Moment bounds for two spin-3/2 ions joined by a ligand at 150°

The cluster has eight orbitals and 10 electrons, with model parameters in eV:
- ions A and B: orbitals d₁, d₂ and d₃ at ε = −5.6; U = 4, J = 0.6
- ligand L: orbitals x and y at ε = −6; U = 3, J = 0.6
Each atom has Σ εᵢnᵢ + U Σ nᵢ↑nᵢ↓, plus Kanamori's (U − 5J/2)nᵢnⱼ − 2J Sᵢ·Sⱼ + J(c†ᵢ↑c†ᵢ↓cⱼ↓cⱼ↑ + h.c.) for each pair of its orbitals. The hopping −t Σσ (c†ᵢσ cⱼσ + h.c.) has t = 0.77 for A(d₁)–L(x); t = −0.77 for B(d₁)–L(x); t = 0.21 for A(d₁)–L(y) and B(d₁)–L(y).

E(S) is this finite model's lowest energy with total spin S, measured from −32.4 eV, the rounded minimum without hopping. Do high-degree operators on single atoms or bilinears between atoms give the better lower bound?

Bounds are rounded outwards (lower ones down, upper ones up). Gaps and percentages come from the printed numbers, and those marked ≤ are rounded up.

Writing n(s) for n electrons with spin s, the interacting atoms have these lowest energies at and near their fillings:
- A and B: 2(0) at −7.8; 2(1) at −9; 3(1/2) at −8.4; 3(3/2) at −10.2; 4(0) at −5; 4(1) at −6.2
- L: 2(0) at −9.6; 2(1) at −10.8; 3(1/2) at −12; 4(0) at −12

Without hopping, a lowest state has 3(3/2) on A, 4(0) on L and 3(3/2) on B, at −10.2 − 12 − 10.2. With it, numerical eigenvectors give E(0) ≤ −0.31464, E(1) ≤ −0.31205, E(2) ≤ −0.30681 and E(3) ≤ −0.2988. For certified lower bounds we minimize ⟨H⟩ over symmetric moments that make ⟨X†Y⟩ positive semidefinite for X and Y in one list for the whole cluster, in a state annihilated by Σnᵢ − 10, by the total Sᶻ − S and S⁺, and by operators that lead to an impossible sector. The list always has 1, c, c† and the bilinears within each atom.

One route adds the bilinears between atoms, which gives the D, Q and G conditions. The other makes each interacting atom's density matrix positive, and adds the spin-½ parts of its cubic operators c†cc and quintic ones c†c†ccc, with adjoints, in which just one orbital, a hopping one, appears an odd number of times. For example, with A's orbitals numbered in order, the commutator of c₁↑ with that atom's energy is −5.6c₁↑ + 4n₁↓c₁↑ + 2.2n₂↑c₁↑ + 2.8n₂↓c₁↑ − 0.6S⁻₂c₁↓ + 0.6c†₁↓c₂↓c₂↑ + 2.2n₃↑c₁↑ + 2.8n₃↓c₁↑ − 0.6S⁻₃c₁↓ + 0.6c†₁↓c₃↓c₃↑. Spin dressing adds Sᶻc↑ + S⁻c↓, with an ion's spin and another atom's hopping electron.

constraints | moments for each S | seconds | E(0) ≥ | E(1) ≥ | E(2) ≥ | gap/|E(0)|
atomic density matrices | 125, 249, 249 | 1 | −0.558 | −0.506 | −0.4038 | 77%
those + cubic | 245, 489, 489 | 1.9 | −0.3216 | −0.3203 | −0.3150 | 2.2%
those + cubic + quintic | 885, 1769, 1769 | 23 | −0.3197 | −0.3187 | −0.3131 | 1.6%
DQG | 159, 364, 364 | 1.1 | −0.3170 | −0.3134 | −0.30682 | 0.75%
DQG + atomic density matrices | 201, 447, 447 | 2.1 | −0.3170 | −0.3134 | −0.30682 | 0.75%
both routes | 921, 1887, 1887 | 24 | −0.31507 | −0.3132 | −0.30682 | 0.14%
both + spin dressing | 1124, 2343, 2343 | 42 | −0.31474 | −0.31222 | −0.30682 | 0.032%

For the singlet, which hopping takes down to −0.315 eV, the atomic route leaves 2.1 times the gap that DQG does. The trial states put the triplet 2.59 meV above the singlet, and the table proves at least 2.42 meV. These are some uncertified optimal moments for S = 0, each rounded on its own, where a hop is Σσ (c†c + h.c.).

mean of | first row | with cubic | DQG | last row | trial state, symmetrized
electrons in A(d₁) | 1.000 | 1.015 | 1.037 | 1.037 | 1.037
electrons in A(d₂) | 1.031 | 1.012 | 1.000 | 1.000 | 1.000
electrons in L(x) | 1.877 | 1.927 | 1.929 | 1.930 | 1.930
electrons in L(y) | 1.999 | 1.995 | 1.996 | 1.996 | 1.996
electrons in B(d₁) | 1.000 | 1.015 | 1.037 | 1.037 | 1.037
electrons in B(d₂) | 1.031 | 1.012 | 1.000 | 1.000 | 1.000
spin squared on A | 3.642 | 3.674 | 3.679 | 3.682 | 3.682
spin squared on B | 3.642 | 3.674 | 3.679 | 3.682 | 3.682
hop A(d₁)–L(x) | 0.679 | 0.393 | 0.386 | 0.380 | 0.380
hop A(d₁)–L(y) | 0.013 | 0.097 | 0.086 | 0.088 | 0.088
hop L(x)–B(d₁) | −0.679 | −0.393 | −0.386 | −0.380 | −0.380
hop L(y)–B(d₁) | 0.013 | 0.097 | 0.086 | 0.088 | 0.088
spin product of A and B | −3.596 | −3.644 | −3.652 | −3.655 | −3.655

Scaling every hopping changes the comparison as follows.

S | factor | E(S) ≤ | with cubic | gap | DQG | gap
0 | 0.25 | −0.019890 | −0.019925 | 0.18% | −0.019903 | ≤0.07%
0 | 0.5 | −0.07938 | −0.07989 | 0.64% | −0.07955 | 0.21%
0 | 2 | −1.2151 | −1.2763 | 5.0% | −1.2378 | 1.9%
0 | 4 | −4.2744 | −4.544 | 6.3% | −4.3403 | 1.5%
1 | 0.25 | −0.019878 | −0.019921 | 0.22% | −0.019886 | ≤0.05%
1 | 0.5 | −0.079195 | −0.07981 | 0.78% | −0.079288 | 0.12%
1 | 2 | −1.1911 | −1.2632 | 6.1% | −1.2059 | 1.2%
1 | 4 | −4.2189 | −4.510 | 6.9% | −4.2820 | 1.5%
2 | 0.25 | −0.019855 | −0.019896 | 0.21% | −0.019856 | ≤0.01%
2 | 0.5 | −0.078824 | −0.07943 | 0.77% | −0.078826 | ≤0.01%
2 | 2 | −1.13812 | −1.2130 | 6.6% | −1.13820 | ≤0.01%
2 | 4 | −4.08606 | −4.305 | 5.4% | −4.08621 | ≤0.01%